The one-dimensional exponential model of H₄⁺

Three electrons on a continuous line repel by w(r) = exp(−r/2), in atomic units. Fixed nuclei of charges 1, 1, 1 and 1 at x = −2.25, −0.75, 0.75 and 2.25 attract each with v(x) = −exp(−|x + 2.25|/2) − exp(−|x + 0.75|/2) − exp(−|x − 0.75|/2) − exp(−|x − 2.25|/2). E is the lowest doublet, and E′ the second doublet. Nuclear repulsion is not included.

Bounds, including those on v and orbital energies, are rounded outwards (lower ones down, upper ones up). Gaps come from the printed numbers.

Cutting the line at ±11 with Neumann conditions can only lower E, and v ≥ −0.023 outside. With one, two or three electrons out there, their repulsion dropped and the rest bounded as below, the energy is at least −3.248 − 0.023 = −3.271, −1.888 − 2 × 0.023 = −1.934 or −3 × 0.023 = −0.069. So a lower bound for |x| < 11 holds on the whole line, up to −3.271.

At the nuclei, v(0.75) = −exp(−1.5) − exp(−0.75) − 1 − exp(−0.75) = −2.168 and v(2.25) = −exp(−2.25) − exp(−1.5) − exp(−0.75) − 1 = −1.801. Inside the cuts, orbitals 1 to 5 have energies of at least −1.888, −1.480, −1.056, −0.658, −0.352. Dropping w gives E ≥ −2 × 1.888 − 1.480 = −5.256.

A preliminary trial state gives E ≤ −4.01. Bazley's inequality w ≥ P[P(w + c)⁻¹P]⁻¹P − c holds for any projection P and shift c > 0. If P keeps the orbital products with energy under the cutoff −4.01 + 3c, all others stay at or above −4.01, and a finite matrix gives the bound. Projected singly, the pairs in the orbitals (1,1,2), even or odd under exchange, would trade means for harmonic means:
pair | number | ⟨w⟩ | 1/⟨1/(w + 0.2)⟩ − 0.2
(1,1) even | 1 | 0.589 | 0.513
(1,2) odd | 1.5 | 0.461 − 0.134 ≈ 0.327 | 0.284
(1,2) even | 0.5 | 0.461 + 0.134 ≈ 0.595 | 0.520
First order is about −5.256 + 0.589 + 1.5 × 0.327 + 0.5 × 0.595 ≈ −3.879. The cutoff −3.41 keeps 26 doublets and gives −4.028. The best trial state's main configurations in the first eight orbitals have these uncertified weights.
orbitals | energy | in that matrix's lowest state | in the best trial state
(1,1,2) | −2 × 1.888 − 1.480 = −5.256 | 0.8436 | 0.8329
(1,2,3) | −1.888 − 1.480 − 1.056 = −4.424 | 0.1004 | 0.1049
(1,1,4) | −2 × 1.888 − 0.658 = −4.434 | 0.0523 | 0.0556
(1,3,4) | −1.888 − 1.056 − 0.658 = −3.602 | 0.0014 | 0.0019
(2,3,3) | −1.480 − 2 × 1.056 = −3.592 | 0.0011 | 0.0014
(2,2,4) | −2 × 1.480 − 0.658 = −3.618 | 0.0007 | 0.0010
(1,2,5) | −1.888 − 1.480 − 0.352 = −3.720 | 0.0004 | 0.0005
all others | – | 0.0001 | 0.0018

Rayleigh–Ritz with walls at ±11 gives upper bounds, and gaps are relative to w's effect, 1.24.
c | cutoff | Neumann states | lower | upper | gap | time
0.2 | −3.41 | 26 | −4.028 | −4.014 | 1.1% | 60 ms
0.5 | −2.51 | 85 | −4.0215 | −4.0169 | 0.37% | 80 ms
1 | −1.01 | 341 | −4.0194 | −4.0178 | 0.13% | 0.19 s
1.5 | 0.49 | 882 | −4.01877 | −4.01802 | 0.060% | 0.82 s
So −4.01877 ≤ E ≤ −4.01802. Removing electrons in turn (the least spin is lowest, by Lieb–Mattis) leaves H₄²⁺ in [−3.24786, −3.24783], costing 0.77016 to 0.77094, then H₄³⁺ in [−1.88775, −1.88774], costing 1.36008 to 1.36012.

The same method encloses the other state.
state | bound without w (inside the cuts) | main orbitals and weight | lower | upper | minus E
second doublet | −4.848 | (1,2,2), 58% | −3.78748 | −3.78683 | [0.23054, 0.23194]

Moving the four nuclei gives:
spacings | nuclear repulsion | that plus E | E′ − E
0.5, 0.5, 0.5 | 3w(0.5) + 2w(1) + w(1.5) = 4.0218 | [−1.2715, −1.2697] | [0.4057, 0.4091]
1, 1, 1 | 3w(1) + 2w(2) + w(3) = 2.7785 | [−1.8659, −1.8647] | [0.3688, 0.3724]
1.5, 1.5, 1.5 | 3w(1.5) + 2w(3) + w(4.5) = 1.968759 | [−2.05002, −2.04926] | [0.23054, 0.23194]
2, 2, 2 | 3w(2) + 2w(4) + w(6) = 1.4241 | [−2.07881, −2.07784] | [0.13298, 0.13476]
3, 3, 3 | 3w(3) + 2w(6) + w(9) = 0.7801 | [−2.00370, −2.00317] | [0.04011, 0.04107]
So along this path the total has a local minimum between (1.5, 1.5, 1.5) and (3, 3, 3).